Rydberg blockade on a three-armed star, at detuning Δ = 1

Among 4 atoms, the blockaded pairs are 1–2, 1–3, 1–4. No such pair may be doubly excited. In units of half the Rabi frequency, H = −Σ σˣᵢ − Δk on the allowed configurations, where k counts excited atoms and Δ = 1. Bound the lowest energy E₀.

Bounds, including those on Hψ/ψ, ⟨k⟩ and the cliques' levels, are rounded outwards (lower ones down, upper ones up). Widths come from the printed bounds.

Keeping the blockade only inside the cliques {1,2}, {3}, {4} enlarges the space, which can only lower the energy. Each clique is then a superatom whose drive grows as √size, with lowest level −(1 + √(1 + 4×2))/2 = −2 and −(1 + √(1 + 4×1))/2 > −1.619, so E₀ ≥ −2 − 2×1.619 = −5.238.

Off-diagonal elements are ≤ 0, so E₀ ≥ min Hψ/ψ for any ψ > 0 (Barta). The N(k) configurations with k excitations leave at most F(k) atoms free to be excited. Take ψ = 1.32ᵏ. Then Hψ/ψ (last column) is lowest for an excited set that leaves the most free:
k | N | such a set | its free atoms | F | −k/1.32 − k − 1.32F ≥
0 | 1 | {} | {1,2,3,4} | 4 | −5.28
1 | 4 | {2} | {3,4} | 2 | −4.4
2 | 3 | {2,3} | {4} | 1 | −4.84
3 | 1 | {2,3,4} | {} | 0 | −5.28
So this ψ gives E₀ ≥ −5.28. From above, ψ = 1.8ᵏ weights the rows by N×3.24ᵏ ≈ 1, 13.0, 31.5, 34.0. The unrounded weights give ⟨k⟩ ≥ 2.239, so E₀ ≤ −(1 + 2/1.8)⟨k⟩ ≤ −4.72.

Now let ψ be any function of k. Barta gives E₀ ≥ −4.89 if every ratio r(k) = ψ(k+1)/ψ(k) has F(k)r(k) ≤ 4.89 − k − k/r(k−1). Rounding each down:
  r(0) = 4.89/4 → 1.2225
  r(1) = (4.89 − 1 − 1/1.2225)/2 → 1.536
  r(2) = (4.89 − 2 − 2/1.536)/1 → 1.5879
and finally 4.89 − 3 − 3/1.5879 ≈ 0.00071 ≥ 0. This is a tridiagonal eigenproblem with squared off-diagonals (k+1)F(k) = 4, 4, 3. Rayleigh's upper bound replaces F(k) by its mean (k+1)N(k+1)/N(k), giving 4, 2²×3/4 ≈ 3.00, 3²×1/3 ≈ 3.00.

Or each excited atom brings its own factor:
atoms | neighbours | factor | true occupation ≈
2, 3, 4 | 2: {1} | 1.56 | 0.72
1 | 1: {2,3,4} | 0.25 | 0.002
Of the 9 configurations, none is worse than the first of these three:
  {1} excited, none free: −1 − 1/0.25 ≥ −5.000
  none excited, all free: −0.25 − 3×1.56 ≥ −4.930
  {2,3,4} excited, none free: −3 − 3/1.56 ≥ −4.924
So E₀ ≥ −5.000, against −5.28 with one factor.

Barta's and Rayleigh's bounds, each optimized separately, with parameters counted after symmetry and widths relative to the 1.859914 that driving provably gains below −3:
  ψ(k), from the two tridiagonal eigenvalues (3 parameters): [−4.8898, −4.7483], 7.6%
  a factor per excited atom (2 parameters): [−4.9265, −4.8596], 3.6%
  × a function of k (4 parameters): [−4.859915, −4.859914], <0.001%
  eigenvector (all 9 configurations): [−4.859915, −4.859914]

Eigenvectors also give E₀ ≥ −4.3393 at Δ = 0.75 and −5.4161 at 1.25. By concavity in Δ, the ground state's ⟨k⟩ lies between 4(4.859914 − 4.3393) = 2.082456 and 4(5.4161 − 4.859914) = 2.224744. So a measurement finds the one maximum independent set with probability ≥ ⟨k⟩ − 2 ≥ 0.082456 (numerically 0.37).